Gap of an XYZ ferromagnet at its factorizing field on the martini lattice

Spins ½ sit on the martini lattice, a honeycomb with every second site replaced by a triangle (each triangle site has 2 triangle bonds and 1 linking bond; each lone site has 3 linking bonds). H sums a term h over the bonds: P + 3Q, where P projects on |↑↑⟩ − 2|↓↓⟩ and Q on the singlet. Bound the least nonzero level Δ in the limit of large tori.

All bounds are rounded outwards (lower ones down, upper ones up). The percentage width comes from the printed bounds.

In Pauli matrices, h = 1 − (19/20)XX′ − (11/20)YY′ − (1/2)ZZ′ − (3/20)(Z + Z′). The two uniform products of |↑⟩ ± (√2/2)|↓⟩ have zero energy, and overlap by 1/3 per site.

Upper bounds. Call one ground state's spin 0 and the orthogonal spin 1. Then h gives 01 the energy 19/10 and 11 the energy 1/5, with amplitude −11/10 for 01 ↔ 10 and −√2/5 for 01 ↔ 11. Waves of a few flips become orthogonal to both ground states on large tori. One flip spread evenly over all sites costs 3 × 4/5 = 12/5. The normalized uniform waves of one flip on triangle sites, one flip on lone sites, two on triangle bonds and two on linking bonds have the matrix [[7/2,−11√3/10,−2√2/5,−√2/5], [−11√3/10,57/10,0,−√6/5], [−2√2/5,0,28/5,0], [−√2/5,−√6/5,0,39/5]], whose lowest level gives Δ ≤ 2.29. Bloch waves of all configurations within 1, 2, 3 moves of one flip (10, 29, 97 per cell, 0.08 s) give 2.29, 2.25, 2.24, and 93.3% of the best one's weight is on single flips. Allowing up to 5 moves gains nothing in the first 3 digits.

Lower bounds come from H² ≥ γH. In H², products of disjoint bonds are ≥ 0, and adjacent ones obey {h,h′} ≥ −c(h + h′), with c set by the worse parity sector of three spins:
on ↓↑↑, ↑↓↑, ↑↑↓, ↓↓↓: h + h′ = [[17,−15,0,−4], [−15,30,−15,0], [0,−15,17,−4], [−4,0,−4,16]]/10, {h,h′} = [[60,−255,241,−92], [−255,450,−255,120], [241,−255,60,−92], [−92,120,−92,128]]/100, c = 181/170
Also h ≤ h² ≤ 3h. So each bond is left with γ = 1 − 4 × 181/170 ≈ −3.3, which proves nothing.

Knabe's argument squares the star of bonds at each site, which counts each adjacent pair once and each h² twice. The star of 3 at triangle sites has gap ≥ 0.895 (a root of 25x³ − 250x² + 616x − 369) and the star of 3 at lone sites has gap ≥ 0.895 (a root of 25x³ − 250x² + 616x − 369). Then each bond is left with γ = 0.895 + 0.895 − 3 ≈ −1.2, which proves nothing.
The triangles of bonds have gap 7/5. Square each instead, correct the count of h², and pay c for the adjacent pairs left over. Then the weakest bonds, the linking ones, are left with γ = 1 − 4 × 181/170 ≈ −3.3, which proves nothing.

A semidefinite program instead splits H² − γH, sharing out its nearby products and each P and Q among clusters so that every cluster's operator is ≥ 0:
clusters added | shapes so far | unknown weights | Δ ≥ | seconds
three connected sites | 3 | 8 | fails (≈ −0.33) | 0.02
a site with its neighbours and all their mutual bonds | 5 | 21 | 0.727 | 0.05
all connected sets of 4 | 7 | 36 | 0.730 | 0.08
all connected sets of 5 | 12 | 95 | 0.928 | 0.2
Without the products of disjoint bonds, the last row would give 0.683.

So 0.928 ≤ Δ ≤ 2.24, a width of 59% of the upper bound.